Extending a lower bound as orbitals are added: 4 electrons in 4 orbitals of para-benzyne

para-benzyne (C₆H₄, SMILES [c]1cc[c]cc1, with its heavy atoms numbered from the left). It lies in the yz plane. Bond lengths in Å: C1–C2, C1–C6 1.34; C2–C3 1.45. We keep 4 electrons in 4 localized RHF/6-31G* orbitals, and freeze the other 36. Filled in the mean field: 1 = πx(C1–C2–C3), 2 = sp(C1) − sp(C4). Empty: 3 = pz(C1) − pz(C4), 4 = πx*(C2–C1–C6).

Let a_p and b_p remove an up and a down electron from orbital p, and E_pq = a_p†a_q + b_p†b_q. Then H = Σ h_pq E_pq + ½ Σ (pq|rs) (E_pq E_rs − δ_qr E_ps) is defined by these rounded integrals, with h_pq = h_qp and (pq|rs) = (qp|rs) = (rs|pq). Any others are set to zero. That can drop small repulsion integrals, apart from their mean field, which we add to h. With that and the rounding, this H is only a model of the active space. Energies are in millihartree.
h11 = −1334, h22 = −1174, h33 = −1051, h44 = −936, h14 = 26, h23 = −82
(11|11) = 394, (11|22) = 271, (11|33) = 286, (11|44) = 354, (22|22) = 365, (22|33) = 369, (22|44) = 317, (33|33) = 383, (33|44) = 332, (44|44) = 454
(12|12) = 5, (13|13) = 5, (14|14) = 67, (23|23) = 167, (24|24) = 14, (34|34) = 12
(11|14) = 32, (11|23) = 42, (22|14) = −32, (33|14) = −28, (44|14) = −42, (44|23) = 104
(12|13) = 3, (12|24) = −5, (12|34) = −6, (13|24) = −5, (13|34) = −4, (14|23) = −39, (24|34) = 10

We have numbered the empty orbitals roughly in order of falling occupation, from a preliminary diagonalization of the whole active space. We begin with orbitals 1 to 3, dropping every term of H that has another, and then bring back orbital 4. H, E₀, the operators and the sums over orbitals always refer to the orbitals kept so far.

E₀ is the lowest energy of this finite-basis H for 4 electrons with total spin 0. ⟨H⟩ is linear in the moments γ_pq = ⟨E_pq⟩ and Γ(pq|rs) = ⟨E_pq E_rs⟩ − δ_qr γ_ps, the spin-free one- and two-electron reduced density matrices (RDMs). As H is real, we can take the state to be real, with γ_pq = γ_qp and Γ(pq|rs) = Γ(rs|pq) = Γ(qp|sr). Minimizing ⟨H⟩ over all values of the moments that meet a chosen set of necessary conditions is a semidefinite program, and gives a lower bound (the variational 2-RDM method, or bootstrap).

Our operators are the excitations E_pq, the triplet excitations M_pq = √6 b_p†a_q, the singlet pairs S_pq = b_q a_p + b_p a_q, the triplet pairs T_pq = √6 a_q a_p, the hole pairs S† and T†, and c_p = √2 a_p and c†. The square roots only clear fractions. Averaging a state over all directions of its spin leaves γ and Γ unchanged, so we always do so, for trial states too. Then γ and Γ determine the averages of our operators' products. Normal ordering gives
⟨E_pq†E_rs⟩ = δ_pr γ_qs + Γ(qp|rs)
⟨M_pq†M_rs⟩ = 3δ_pr γ_qs − Γ(qp|rs) − 2Γ(qs|rp)
⟨S_pq†S_rs⟩ = Γ(pr|qs) + Γ(ps|qr)
⟨T_pq†T_rs⟩ = Γ(pr|qs) − Γ(ps|qr)
For holes, add 2δ_pq w_rs + 2δ_rs w_pq − δ_ps w_rq − δ_rq w_ps to each Γ(pq|rs), where w = δ − γ.

The N-representability conditions that we impose are:
- Sum rules, two for the number of electrons and one for the total spin: Σ γ_pp = 4, Σ_r Γ(pq|rr) = 3γ_pq and Σ_r Γ(pr|rq) = 0.
- Box bounds: 0 ≤ γ_pp ≤ 2, 0 ≤ Γ(pp|qq) ≤ 4, and any other γ is within ±1 and Γ within ±2.
- ⟨A†A⟩ ≥ 0 for each single operator A above.
- The square O†O has ⟨O†O⟩ ≥ 0 for every real combination O of the operators in a chosen basis, so that their moment matrix ⟨A†B⟩ is positive semidefinite. It has a block for each type of operator, and the constant 1 counts as type E. Complete blocks give the P (S, T), Q (S†, T†) and G (E, M) conditions. With only two holes, as at the start, Q alone would already be exact.

This H is small enough to diagonalize, so we do that first. To make a trial state, we take the main kets of the exact lowest state, and optimize and round their amplitudes. This trial state, which we don't normalize, gives an upper bound. In its kets, pq creates the singlet pair a_p†b_q† + a_q†b_p†, and pp creates a_p†b_p†.
ψ = 50|11 22⟩ − 21|11 33⟩
Its energy is U ≈ −3253.662, and its correlation energy, counted from its first ket, is 71. The orbitals hold 2.00, 1.70 and 0.30 electrons. By the gap we mean U minus the lower bound, and by a gain or loss a rise or fall of the lower bound. We also solve with complete blocks beforehand, and use that bound and E₀ to judge our progress and decide when to stop.

We start with the operators that come nearest to annihilating ψ, those whose ⟨A†A⟩ in ψ is under 0.2 times its average over all states with this number and spin:
Block E: E12, E13
Block M: M11, M12, M13, M22, M33
Block S: S23
Block S†: all but S22† and S33†
Block T: T23
Block c†: c1†
The bound is then −3539.0.

At each step we look for single operators or small groups that would rule out the current minimizer, and shortlist them, mainly by cheap estimates that use ψ. We try each candidate by solving again, and keep the one that raises the bound most per operator. Those that we show or work through are picked afterwards: the winner, and a sample that favours large gains and violations. Choices are made before rounding, and ties or very near ties are broken arbitrarily. Gains, losses and computed bounds follow from the rounded gaps, so a very small gain or loss shows as zero. Moments, matrix entries, weights and other diagnostics are each rounded from unrounded values, so they can disagree in the last digits, or show as zero when small. Numbers are computed in floating point unless they are called proved. Proved bounds are rounded outwards, and the windows between them come from the printed numbers, as do percentages. By the minimizer we mean the optimal moments, taken near their analytic centre if they aren't unique.

The dual solution is a certificate: it writes ⟨H⟩ as the bound plus nonnegative terms, such as weighted squares. A term's slack is its value in ψ, so the slacks add up to the gap and show where the bound, or ψ, falls short. In a tight certificate, an operator's square can therefore have a large weight only if the operator nearly annihilates ψ. A certificate's split into squares isn't unique, so squares that we quote in different places can come from different splits.

Step 1. The gap is 285.3. We try 22 candidates, and show 11.
Terms with most slack, taking at most one from each block: 167(2 + Γ(23|23)) has 215.
(a) The minimizer has Γ(23|23) = −2 (−0.71 in ψ; coefficient 167 in ⟨H⟩, counting every term with this moment), γ22 = 2, γ33 = 0 and Γ(23|32) = 0. For O = E23 + 0.6 E32,
⟨O†O⟩ = [γ33 + Γ(23|32)] + 0.36[γ22 + Γ(23|32)] + 1.2Γ(23|23) = 0.00 + 0.72 − 2.40 = −1.68, against 0.06 in ψ.
Adding E23 and E32 would constrain Γ(23|23), whose box-bound term has slack 215. They gain 247.9, though neither helps alone.
(b) The minimizer has Γ(12|12) = −2 (0.00 in ψ; coefficient 5 in ⟨H⟩), Γ(13|13) = −2 (0.00 in ψ; coefficient 5 in ⟨H⟩), γ11 = 2, Γ(11|11) = 2, Γ(22|22) = 2 and Γ(33|33) = 0. For O = S11† + S22† + 0.7 S33†,
⟨O†O⟩ = [4 − 4γ11 + 2Γ(11|11)] + [4 − 4γ22 + 2Γ(22|22)] + 0.49[4 − 4γ33 + 2Γ(33|33)] + 4Γ(12|12) + 2.8Γ(13|13) + 2.8Γ(23|23) = 0.00 + 0.00 + 1.96 − 8.00 − 5.60 − 5.60 = −17.24, against 0.3 in ψ.
Adding S22† and S33† would constrain Γ(23|23), Γ(12|12), Γ(13|13) and γ23, whose box-bound terms have slack 215 + 10 + 10 + 1 = 236. They gain 285.3, and separately they gain 10.0 and 9.9.
Gains from other candidates: E21 → 10.0; E31 → 9.8; M21 → 10.0; S11, S22 and S33 → 279.9; S11 and S33 → 9.9; S22 → 0.0; S22 and S33 → 265.3; S33 → 0.0; S22† → 10.0.
We keep S22† and S33†. To see why S22† and S33† go together, note that S22†|11 33⟩ = S33†|11 22⟩. These kets have amplitudes −21 and 50 in ψ, so they cancel in S22† + 0.42 S33†. Its square averages to 0 in ψ, against 0.60 for S22† alone. The new certificate has S33† in the square of S22† + 0.42 S33† + 0.03 S11† + …, with weight 99, and its cross terms with S33† supply all of the coefficient 167 of Γ(23|23) in ⟨H⟩.

With 2 operators added, the gap is 0.015. We stop here, and accept this gap against the 0.015 that complete blocks would leave. We try removing each operator in turn, and drop 10 that add little. We keep these, with a gap of 0.015:
Complete blocks: S†

The sum-of-squares certificate for the conditions that we chose, rounded to rational numbers and verified in exact arithmetic, proves E₀ ≥ −3253.677.

With the trial state, we have proved −3253.677 ≤ E₀ ≤ −3253.661, a window of 0.016, or 0.023% of ψ's correlation energy. Our earlier diagonalization gave E₀ ≈ −3253.6765, so the lower bound is off by 0.0005 and the upper by 0.0155.

Now bring back orbital 4, πx*(C2–C1–C6). That can lower E₀, so the last lower bound need not hold.

As before, we first diagonalize H, solve with complete blocks, and make a trial state:
ψ = 100|11 22⟩ − 41|11 33⟩ − 6|22 44⟩ + 3|14 23⟩ + 3|33 44⟩ + 2|13 24⟩
Its energy is U ≈ −3259.847, and its correlation energy, counted from its first ket, is 77. The orbitals hold 1.99, 1.71, 0.29 and 0.01 electrons.

With the basis that we have, the bound is −4606.

No operator in the basis acts on the new orbital yet. So for as long as box bounds account for over 30% of the gap, we try whole classes of operators that do, and keep the class that gains most per operator if it closes at least a fifth of the gap. The gap is 1346.
Terms with most slack: 129(2 + Γ(11|14)) has 258; 110(2 − Γ(11|23)) has 220; 78(2 − Γ(14|32)) has 158.
The off-diagonal moments that lower the minimizer's energy most, relative to ψ, are Γ(23|44) = −1.24 (0.00 in ψ; coefficient 208 in ⟨H⟩), Γ(14|44) = 2 (0.00 in ψ; coefficient −84 in ⟨H⟩) and γ23 = 1 (0.00 in ψ; coefficient −164 in ⟨H⟩).
add | gain
E14, E24, E34 | 4
E14, E24, E34, E41, E42, E43, E44 | 294
E41, E42, E43 | 0
M14, M24, M34 | 174
M14, M24, M34, M41, M42, M43, M44 | 524
M41, M42, M43 | 29
S14, S24, S34, S44 | 117
S14†, S24†, S34†, S44† | 802
T14, T24, T34 | 0
T14†, T24†, T34† | 47
We keep S14†, S24†, S34† and S44†.

The gap is 544.
Terms with most slack: 66(2 − Γ(14|32)) has 134; 68(2 − Γ(14|23)) has 131.
Off the diagonal, the energy is lowered most by Γ(23|44) = −2 (0.00 in ψ; coefficient 208 in ⟨H⟩), Γ(14|32) = 2 (−0.03 in ψ; coefficient −78 in ⟨H⟩) and Γ(14|23) = 2 (0.07 in ψ; coefficient −78 in ⟨H⟩).
add | gain
E14, E24, E34 | 113
E14, E24, E34, E41, E42, E43, E44 | 133
E41, E42, E43 | 82
M14, M24, M34 | 160
M14, M24, M34, M41, M42, M43, M44 | 181
M41, M42, M43 | 14
S14, S24, S34, S44 | 25
T14, T24, T34 | 185
T14†, T24†, T34† | 87
We keep T14, T24 and T34.

We try the classes once more, but the one that gains most per operator would close less than a fifth of the gap, so we leave it out.

Step 1. The gap is 359. We try 22 candidates, and show 9.
Terms with most slack: 66(2 − Γ(14|32)) has 134; 68(2 − Γ(14|23)) has 131; the square of S24† + 0.5 S34† + … with weight 77 has 55.
(a) The minimizer has Γ(14|32) = 2 (−0.03 in ψ; coefficient −78 in ⟨H⟩), Γ(14|23) = 2 (0.07 in ψ; coefficient −78 in ⟨H⟩), γ22 = 1.61, γ33 = 0.39, γ44 = 0.02, Γ(14|41) = −0.02, Γ(23|23) = −0.76 and Γ(23|32) = −0.02. For O = E14 − 0.8 E23 − 0.6 E32,
⟨O†O⟩ = [γ44 + Γ(14|41)] + 0.64[γ33 + Γ(23|32)] + 0.36[γ22 + Γ(23|32)] − 1.6Γ(14|32) − 1.2Γ(14|23) + 0.96Γ(23|23) = 0.00 + 0.24 + 0.57 − 3.20 − 2.40 − 0.73 = −5.52, against 0.11 in ψ.
Adding E14, E23 and E32 would constrain Γ(14|32) and Γ(14|23), whose box-bound terms have slack 134 + 131 = 265. They gain 259.
(b) The minimizer has Γ(13|42) = −2 (0.00 in ψ; coefficient −10 in ⟨H⟩), Γ(12|43) = 1.99 (0.00 in ψ; coefficient −12 in ⟨H⟩), Γ(11|44) = 0.02 and Γ(22|33) = 0.05. For O = T14 − T23,
⟨O†O⟩ = [Γ(11|44) − Γ(14|41)] + [Γ(22|33) − Γ(23|32)] − 2[Γ(12|43) − Γ(13|42)] = 0.04 + 0.07 − 7.98 = −7.87, against less than 0.01 in ψ.
Adding T23 would constrain Γ(13|42), whose box-bound term has slack 4. It gains 3.
Gains from other candidates: M21 and M34 → 81; M21, M34 and M43 → 93; M34 and M43 → 8; T12 → 117; T13 → 130; T12† and T34† → 104; T13† and T24† → 119.
We keep T13, which takes a triplet pair from πx(C1–C2–C3) and pz(C1) − pz(C4). The new certificate has T13 in the square of T24 + 0.35 T13 − 0.09 T34, with weight 48, and its cross terms with T13 supply −33 of the coefficient −78 of Γ(14|32) in ⟨H⟩.

Step 2. The gap is 229.0. We try 22 candidates, and show 9.
Slack in each block or other part of the certificate, leaving out any that rounds to zero: box bounds 136, S† 84, T 9.
Terms with most slack: 68(2 − Γ(14|23)) has 131; the square of S24† + 0.52 S34† − 0.04 S13† + 0.03 S12† with weight 76 has 57.
(a) The minimizer has Γ(13|24) = −1.92 (0.02 in ψ; coefficient −10 in ⟨H⟩), Γ(14|23) = 2 (0.07 in ψ; coefficient −78 in ⟨H⟩), Γ(11|22) = 3.03, Γ(12|21) = −1.52, Γ(33|44) = 0.07 and Γ(34|43) = 0.03. For O = T34 + 0.6 T12,
⟨O†O⟩ = [Γ(33|44) − Γ(34|43)] + 0.36[Γ(11|22) − Γ(12|21)] + 1.2[Γ(13|24) − Γ(14|23)] = 0.04 + 1.64 − 4.70 = −3.02, against 1.8 in ψ.
Adding T12 would constrain Γ(14|23), whose box-bound term has slack 131. It gains 113.3.
(b) The minimizer has Γ(13|42) = −2 (0.00 in ψ; coefficient −10 in ⟨H⟩), Γ(12|43) = 1.99 (0.00 in ψ; coefficient −12 in ⟨H⟩), Γ(11|44) = 0.00, Γ(14|41) = 0.00, Γ(22|33) = 0.01 and Γ(23|32) = 0.01. For O = T14 − T23,
⟨O†O⟩ = [Γ(11|44) − Γ(14|41)] + [Γ(22|33) − Γ(23|32)] − 2[Γ(12|43) − Γ(13|42)] = 0.00 + 0.00 − 7.98 = −7.98, against less than 0.01 in ψ.
Adding T23 would constrain Γ(13|42), whose box-bound term has slack 4. It gains 4.0.
Gains from other candidates: E13, E24 and E31 → 79.7; E14 and E32 → 108.4; E23 and E44 → 9.2; M13 and M24 → 3.9; M21, M34 and M43 → 10.8; S24 and S34 → 53.0; T12† and T34† → 102.0.
We keep T12, which takes a triplet pair from πx(C1–C2–C3) and sp(C1) − sp(C4).

If a square averages to −v at the minimizer, forcing it up to zero should raise the bound by about kv²/2, where k is its stiffness. A new operator often gains more than that, since it allows other squares too. One extra solve gives the stiffness of every square: 1/k = gᵀ(∇²Φ)⁻¹g, where g is the gradient of that average with respect to the independent moments, and Φ = −μ Σ log det is the interior-point solver's barrier, summed over the blocks and scalar inequalities, at the central path's point with μ = gap/200. These estimates can be a poor guide, so we leave them out at steps where box bounds account for much of the gap, and out of a step's table, or its set of worked examples, if that has an estimate far above the gap.

Step 3. The gap is 115.7. We try 22 candidates, and show 12.
Terms with most slack: the square of S24† + 0.57 S34† − 0.27 S12† − 0.11 S13† with weight 72 has 58; the square of T34 + 0.34 T24 + 0.21 T12 + 0.03 T13 with weight 79 has 18.
(a) The minimizer has Γ(24|43) = −0.30 (0.00 in ψ; coefficient 20 in ⟨H⟩), Γ(23|44) = −0.30 (0.00 in ψ; coefficient 208 in ⟨H⟩), Γ(22|44) = 0.10, Γ(24|42) = 0.05, Γ(33|44) = 0.16 and Γ(34|43) = −0.06. For O = S24 + S34,
⟨O†O⟩ = [Γ(22|44) + Γ(24|42)] + [Γ(33|44) + Γ(34|43)] + 2[Γ(23|44) + Γ(24|43)] = 0.15 + 0.10 − 1.20 = −0.95, against 0.01 in ψ.
Adding S24 and S34 would give the enlarged matrix the lowest eigenvalue −0.48, whose eigenvector's square has stiffness 640, which suggests a gain of 74. They gain 47.3.
(b) The minimizer has Γ(13|42) = −2 (0.00 in ψ; coefficient −10 in ⟨H⟩), Γ(12|43) = 1.98 (0.00 in ψ; coefficient −12 in ⟨H⟩), Γ(11|44) = 0.01, Γ(14|41) = 0.01, Γ(22|33) = 0.01 and Γ(23|32) = 0.01. For O = T14 − T23,
⟨O†O⟩ = [Γ(11|44) − Γ(14|41)] + [Γ(22|33) − Γ(23|32)] − 2[Γ(12|43) − Γ(13|42)] = 0.00 + 0.00 − 7.96 = −7.96, against less than 0.01 in ψ.
Adding T23 would give eigenvalue −4.0 and stiffness 1.2, so we expect 10. It gains 4.0.
(c) The minimizer has Γ(34|34) = −1.68 (0.00 in ψ; coefficient 12 in ⟨H⟩), γ33 = 0.41 and γ44 = 0.09. For O = M34 − 0.9 M43,
⟨O†O⟩ = [3γ44 − 2Γ(33|44) − Γ(34|43)] + 0.81[3γ33 − 2Γ(33|44) − Γ(34|43)] + 5.4Γ(34|34) = 0.01 + 0.79 − 9.07 = −8.27, against 0.71 in ψ.
Adding M34 and M43 would give eigenvalue −4.6 and stiffness 2.3, so we expect 24. They gain 7.9.
Gains from other candidates: E12 and E34 → 4.0; E24 and E34 → 16.9; E34 and E43 → 7.4; M12, M34 and M43 → 12.1; M13 and M24 → 3.8; M13, M24 and M42 → 9.7; M21, M34 and M43 → 11.2; M24 and M34 → 39.0; T14† and T23† → 4.0.
We keep S24 and S34. Since S24 takes an electron from the nearly empty πx*(C2–C1–C6), it nearly annihilates ψ, and its square averages to only 0.0063 there. The new certificate has S24 in the square of S24 + 0.97 S34, with weight 60, and its cross terms with S24 supply 117 of the coefficient 208 of Γ(23|44) in ⟨H⟩.

Step 4. The gap is 68.4. We try 22 candidates, and show 11.
Slack by part: box bounds 4, single operators 1, S 1, S† 32, T 30.
Terms with most slack: the square of S11† − 0.76 S14† + 0.53 S44† + 0.43 S23† + … with weight 23 has 23; the square of T34 + 0.41 T24 + 0.25 T12 + 0.06 T13 with weight 68 has 21.
(a) The minimizer has Γ(34|34) = −1.64 (0.00 in ψ; coefficient 12 in ⟨H⟩) and Γ(13|42) = −2 (0.00 in ψ; coefficient −10 in ⟨H⟩). For A = M34, B = M43 and C = M21,
⟨A†A⟩ = 3γ44 − 2Γ(33|44) − Γ(34|43) = 0
⟨A†B⟩ = −3Γ(34|34) = 4.91, ⟨B†B⟩ = 3γ33 − 2Γ(33|44) − Γ(34|43) = 0.51
⟨A†C⟩ = −Γ(12|34) − 2Γ(14|32) = −0.43, ⟨B†C⟩ = −Γ(12|43) − 2Γ(13|42) = 2.02, ⟨C†C⟩ = 3γ11 − 2Γ(11|22) − Γ(12|21) = 0.72
So O = A − B + 0.4C has ⟨O†O⟩ = −11, against 1.0 in ψ.
Adding M21, M34 and M43 would give eigenvalue −5.2 and stiffness 3.2, so we expect 43. They gain 15.1.
(b) The minimizer has Γ(34|34) = −1.64 (0.00 in ψ; coefficient 12 in ⟨H⟩), Γ(33|33) = 0.25 and Γ(44|44) = 0. For O = S44 + 0.9 S33,
⟨O†O⟩ = 2Γ(44|44) + 1.62Γ(33|33) + 3.6Γ(34|34) = 0.00 + 0.41 − 5.90 = −5.49, against 0.48 in ψ.
Adding S33 and S44 would give eigenvalue −3.0 and stiffness 6.5, so we expect 29. They gain 7.0, though neither helps alone.
(c) The minimizer has Γ(13|42) = −2 (0.00 in ψ; coefficient −10 in ⟨H⟩), Γ(12|43) = 1.98 (0.00 in ψ; coefficient −12 in ⟨H⟩), Γ(11|44) = 0.04, Γ(14|41) = 0.03, Γ(22|33) = 0 and Γ(23|32) = 0. For O = T14 − T23,
⟨O†O⟩ = [Γ(11|44) − Γ(14|41)] + [Γ(22|33) − Γ(23|32)] − 2[Γ(12|43) − Γ(13|42)] = 0.01 + 0.00 − 7.96 = −7.95, against less than 0.01 in ψ.
Adding T23 would give eigenvalue −4.0 and stiffness 1.7, so we expect 14. It gains 4.0.
Gains from other candidates: E13 and E24 → 3.7; E21 and E43 → 3.5; E34 and E43 → 6.2; M12, M34 and M43 → 11.8; M13 and M34 → 4.6; M21 and M43 → 2.8; M34 and M43 → 7.0; T14† and T23† → 4.0.
We keep M21, M34 and M43. The new certificate has M21 in the square of M34 + 0.3 M21 − 0.09 M43, with weight 36, and its cross terms with M21 supply −44 of the coefficient −78 of Γ(14|32) in ⟨H⟩.

Step 5. The gap is 53.3. We try 22 candidates, and show 6.
add | lowest eigenvector of the enlarged matrix | eigenvalue −v | eigenvector's square in ψ | k | kv²/2 | gain
E14, E23, E32 | 0.7 E14 − 0.5 E23 − 0.5 E32 | −0.43 | 0.082 | 450 | 42 | 27.2
E14, E23, E32, E41 | 0.6 E14 − 0.6 E23 − 0.4 E32 + 0.3 E41 | −0.71 | 0.17 | 210 | 53 | 36.3
E14, E32, E44 | 0.8 E14 − 0.5 E44 − 0.4 E32 | −0.30 | 0.20 | 230 | 10 | 12.4
M24 | 0.7 M34 − 0.6 M24 + 0.3 M43 − 0.04 M21 | −0.24 | 0.11 | 62 | 1.8 | 3.9
T23 | 0.7 T23 − 0.7 T14 | −1.2 | <0.01 | 1.9 | 1.4 | 0.9
T14†, T23† | 0.7 T14† − 0.7 T23† | −1.2 | <0.01 | 1.9 | 1.4 | 0.9
We keep E14, E23, E32 and E41.

Step 6. The gap is 16.97. We try 22 candidates, and show 8.
Slack by part: box bounds 0.3, single operators 0.4, E 3.8, M 2.2, S 0.7, S† 8.3, T 1.3.
add | eigenvector | −v | in ψ | k | kv²/2 | gain
E44 | 0.7 E44 − 0.6 E14 + 0.4 E23 + 0.2 E32 + … | −0.23 | 0.050 | 230 | 6.1 | 7.86
M12 | 0.7 M34 − 0.7 M12 − 0.1 M21 + 0.06 M43 | −0.68 | 0.024 | 24 | 5.5 | 1.54
M24 | 0.7 M34 − 0.7 M24 + 0.08 M43 + … | −0.18 | 0.019 | 190 | 3.1 | 5.56
S11, S14, S44 | 0.8 S44 − 0.6 S14 + 0.1 S11 | −0.40 | 0.022 | 100 | 8.0 | 8.43
S11, S44 | S44 + 0.2 S11 | −0.12 | 0.051 | 500 | 3.6 | 4.51
S14, S44 | 0.7 S44 − 0.7 S14 | −0.34 | 0.009 | 130 | 7.5 | 4.94
T23 | 0.7 T23 − 0.7 T14 | −1.5 | <0.01 | 6.1 | 6.9 | 1.50
T14†, T23† | 0.7 T14† − 0.7 T23† | −1.5 | <0.01 | 6.1 | 6.9 | 1.50
We keep E44, which counts the electrons in πx*(C2–C1–C6). The new certificate has E44 in the square of E23 + 0.46 E32 − 0.46 E14 + 0.44 E44 + …, with weight 78, and its cross terms with E44 supply 99 of the coefficient 208 of Γ(23|44) in ⟨H⟩.

Step 7. The gap is 9.11. We try 22 candidates, and show 8.
Slack by part: box bounds 0.2, single operators 0.3, E 2.1, M 1.9, S 0.4, S† 3.9, T 0.3.
Terms with most slack: the square of S23† + 0.65 S22† + 0.53 S11† + 0.3 S33† + … with weight 40 has 2.7; the square of M43 − 0.91 M21 − 0.76 M34 with weight 1.1 has 1.8; the square of E14 − 0.37 E23 − 0.25 E32 − 0.18 E44 + … with weight 143 has 1.7.
add | eigenvector | −v | in ψ | k | kv²/2 | gain
E12, E34 | 0.7 E12 − 0.7 E34 | −0.80 | 0.010 | 29 | 9.3 | 1.60
E13, E24 | 0.7 E13 + 0.7 E24 | −0.84 | 0.002 | 30 | 11 | 1.68
M13 | 0.7 M34 + 0.7 M13 − 0.1 M43 + 0.09 M21 | −0.22 | 0.043 | 13 | 0.31 | 0.37
M13, M24 | 0.7 M24 + 0.7 M13 − 0.2 M43 + 0.2 M34 + … | −0.86 | 0.055 | 28 | 10 | 3.18
M24 | 0.7 M24 − 0.5 M43 + 0.5 M21 − 0.1 M34 | −0.22 | 0.44 | 51 | 1.2 | 1.94
S11, S23, S44 | 0.8 S44 + 0.6 S23 + 0.08 S11 | −0.19 | 0.005 | 90 | 1.6 | 2.69
T23 | 0.7 T14 − 0.7 T23 | −1.7 | <0.01 | 7.5 | 11 | 1.68
T14†, T23† | 0.7 T14† − 0.7 T23† | −1.7 | <0.01 | 7.5 | 11 | 1.68
We keep M24, which moves an electron from πx*(C2–C1–C6) to sp(C1) − sp(C4) and flips its spin. Since M24 takes an electron from the nearly empty πx*(C2–C1–C6), it nearly annihilates ψ, and its square averages to only 0.0092 there. The new certificate has M24 in the square of M24 − 0.67 M34 + 0.12 M21 − 0.1 M43, with weight 28, and its cross terms with M24 supply 16 of the coefficient 20 of Γ(24|34) in ⟨H⟩.

Step 8. The gap is 7.17. We try 21 candidates, and show 8.
add | eigenvector | −v | in ψ | k | kv²/2 | gain
E12, E34 | 0.7 E12 − 0.7 E34 | −0.74 | 0.010 | 6.7 | 1.8 | 0.90
E13, E24 | 0.7 E13 + 0.7 E24 | −0.75 | 0.002 | 6.9 | 1.9 | 0.94
E21, E43 | 0.7 E21 − 0.7 E43 | −0.46 | 0.29 | 7.3 | 0.77 | 0.44
M12 | 0.7 M12 − 0.7 M34 − 0.1 M24 + 0.05 M21 + … | −0.74 | 0.020 | 7.2 | 2.0 | 1.27
M13 | 0.7 M13 + 0.7 M24 + 0.2 M34 − 0.05 M43 + … | −0.78 | 0.013 | 7.0 | 2.1 | 1.24
S14, S33 | S14 − 0.3 S33 | −0.040 | 0.049 | 120 | 0.10 | 0.12
T23 | 0.7 T14 − 0.7 T23 | −1.5 | <0.01 | 1.7 | 1.9 | 0.94
T14†, T23† | 0.7 T14† − 0.7 T23† | −1.5 | <0.01 | 1.7 | 1.9 | 0.94
We keep M12, which moves an electron from sp(C1) − sp(C4) to πx(C1–C2–C3) and flips its spin. The new certificate has M12 in the square of M24 + 0.51 M34 − 0.26 M43 − 0.23 M12 + …, with weight 8.2.

With 21 operators added, the gap is 5.90. We stop here to keep the program small. We try removing each operator in turn, and drop T12, T13, T14, T24 and T34, which add little. The gap is then 5.98.

The sum-of-squares certificate for the conditions that we chose, rounded to rational numbers and verified in exact arithmetic, proves E₀ ≥ −3265.83. These are some of its main squares:
weight | operator | slack
170 | E14 − 0.18 E23 − 0.16 E32 − 0.12 E44 + … | 1.1
95 | S11† + 0.28 S14† + 0.09 S44† + … | 0.3
88 | E23 + 0.41 E32 + 0.26 E44 − 0.05 E41 | 0.3
51 | S22† + 0.42 S33† − 0.11 S14† + 0.07 S44† + … | 0.9
43 | S12† − 0.07 S34† + … | 0.1
Note that S11†|22 44⟩ = S44†|11 22⟩. These kets have amplitudes −6 and 100 in ψ, so they cancel in S11† + 0.06 S44†. Its square averages to 0.00010 in ψ, against 0.015 for S11† alone.

With the trial state, we have proved −3265.83 ≤ E₀ ≤ −3259.84, a window of 5.99, or 7.8% of ψ's correlation energy. Our earlier diagonalization gave E₀ ≈ −3260.21, so the lower bound is off by 5.62 and the upper by 0.37.

Here is a summary, with the gaps that complete blocks would leave, alone and with the T1 and T2 conditions (⟨O†O + OO†⟩ ≥ 0 for every cubic O):
orbitals | operators kept | gap | with P, Q and G | with T1 and T2 too
3 | 6 | 0.015 | 0.015 | 0.015
4 | 22 | 5.98 | 1.623 | 0.381